Width of the second band of the optical superlattice −1.5 cos 4x − 1.5 cos 6x

An atom on the infinite line has H = −d²/dx² + V with V = −1.5 cos 4x − 1.5 cos 6x, of period π, in recoil units. Bound the width of band 2, counting the lowest as 1.

Bounds are rounded outwards (lower ones down, upper ones up). Percentages, and bounds on the width for this V, come from the printed numbers.

V is even, so by Floquet theory gap n lies between the levels aₙ and bₙ that grow out of cos nx and sin nx. Band 2 runs from max(a₁, b₁) to min(a₂, b₂), and bounding all four as below shows that these are b₁ and a₂. Adding the amplitudes gives V ≥ v = −3.

b₁ is the lowest level among sin x, sin 3x, sin 5x, …, where
V sin x = 0.75 sin 3x − 0.75 sin 7x
V sin 3x = 0.75 sin x + 0.75 sin 3x − 0.75 sin 7x − 0.75 sin 9x
V sin 5x = −0.75 sin 9x − 0.75 sin 11x
Twice the mean of f(H − E)g, for f and g up to sin 5x, is the matrix

  [1 − E, 0.75, 0]
  [0.75, 9.75 − E, 0]
  [0, 0, 25 − E]

At E = 0.937 its pivots in Gaussian elimination (exact in sign) are 0.0630, −0.116 and 24.1. As one is negative, min–max gives b₁ < 0.937. On the omitted waves H − E ≥ q² + v − E, where q ≥ 7 is the wave number. So the Schur complement is at least the matrix minus Σ uuᵀ/(q² + v − E), with u each wave's column of couplings. For the lower bound take E = 0.925:

omitted | u | denominator
sin 7x | (−0.75, −0.75, 0) | 49 − 3 − 0.925 = 45.075
sin 9x | (0, −0.75, −0.75) | 81 − 3 − 0.925 = 77.075
sin 11x | (0, 0, −0.75) | 121 − 3 − 0.925 = 117.075

The entries that change are
(1, 1): 0.075 − 0.5625/45.075 ≈ 0.06252
(1, 2): 0.75 − 0.5625/45.075 ≈ 0.73752
(2, 2): 8.825 − 0.5625/45.075 − 0.5625/77.075 ≈ 8.80522
(2, 3): 0 − 0.5625/77.075 ≈ −0.00730
(3, 3): 24.075 − 0.5625/77.075 − 0.5625/117.075 ≈ 24.06290

The pivots become 0.0625, 0.105 and 24.1. As none is negative, b₁ ≥ 0.925.

a₂ is the second level among 1, cos 2x, cos 4x, …, where
V × 1 = −1.5 cos 4x − 1.5 cos 6x
V cos 2x = −0.75 cos 2x − 0.75 cos 4x − 0.75 cos 6x − 0.75 cos 8x
V cos 4x = −0.75 − 0.75 cos 2x − 0.75 cos 8x − 0.75 cos 10x
Up to cos 4x the matrix is

  [−2E, 0, −1.5]
  [0, 3.25 − E, −0.75]
  [−1.5, −0.75, 16 − E]

At E = 3.208 its pivots are −6.42, 0.0420 and −0.250. As two are negative, a₂ < 3.208. For the lower bound take E = 3.178:

omitted | u | denominator
cos 6x | (−1.5, −0.75, 0) | 36 − 3 − 3.178 = 29.822
cos 8x | (0, −0.75, −0.75) | 64 − 3 − 3.178 = 57.822
cos 10x | (0, 0, −0.75) | 100 − 3 − 3.178 = 93.822

The entries that change are
(1, 1): −6.356 − 2.25/29.822 ≈ −6.43145
(1, 2): 0 − 1.125/29.822 ≈ −0.03772
(2, 2): 0.072 − 0.5625/29.822 − 0.5625/57.822 ≈ 0.04341
(2, 3): −0.75 − 0.5625/57.822 ≈ −0.75973
(3, 3): 12.822 − 0.5625/57.822 − 0.5625/93.822 ≈ 12.80628

The pivots become −6.43, 0.0436 and 0.232. As only one is negative, a₂ ≥ 3.178.

So 2.241 ≤ a₂ − b₁ ≤ 2.283. With other numbers of waves in each sector:

waves | b₁ | a₂ | uncertainty/width | time
2 | [0.925, 0.937] | [3.167, 3.251] | 4.3% | 2 ms
3 | [0.925, 0.937] | [3.178, 3.208] | 1.9% | 3 ms
4 | [0.926388, 0.926441] | [3.180, 3.192] | 0.53% | 3 ms
5 | [0.9263903, 0.9263920] | [3.180864, 3.180908] | 0.0020% | 17 ms
6 | [0.92639040, 0.92639103] | [3.1808659, 3.1808716] | 0.00028% | 7 ms

The width therefore lies in [2.25447487, 2.25448120], about 75% of the free value 4 − 1.

A band's Wannier function is centred on x = 0 if its two edges have the same parity, and on π/2 otherwise (Kohn, Zak). Certified with up to 24 waves, and rounded outwards:

band | bottom | top | centre
1 | a₀ ≥ −0.103 | a₁ ≤ 0.817 | 0
2 | b₁ ≥ 0.926 | a₂ ≤ 3.181 | π/2
3 | b₂ ≥ 4.674 | a₃ ≤ 8.307 | π/2
4 | b₃ ≥ 9.789 | b₄ ≤ 16.030 | 0

Changing one amplitude:

amplitude of cos 6x | width of band 2
1.5 | [2.25, 2.26]
0 | [2.32, 2.33]
−0.75 | [2.29, 2.30]
−1.5 | [2.25, 2.26]
−3 | [2.15, 2.16]
−4.5 | [2.02, 2.03]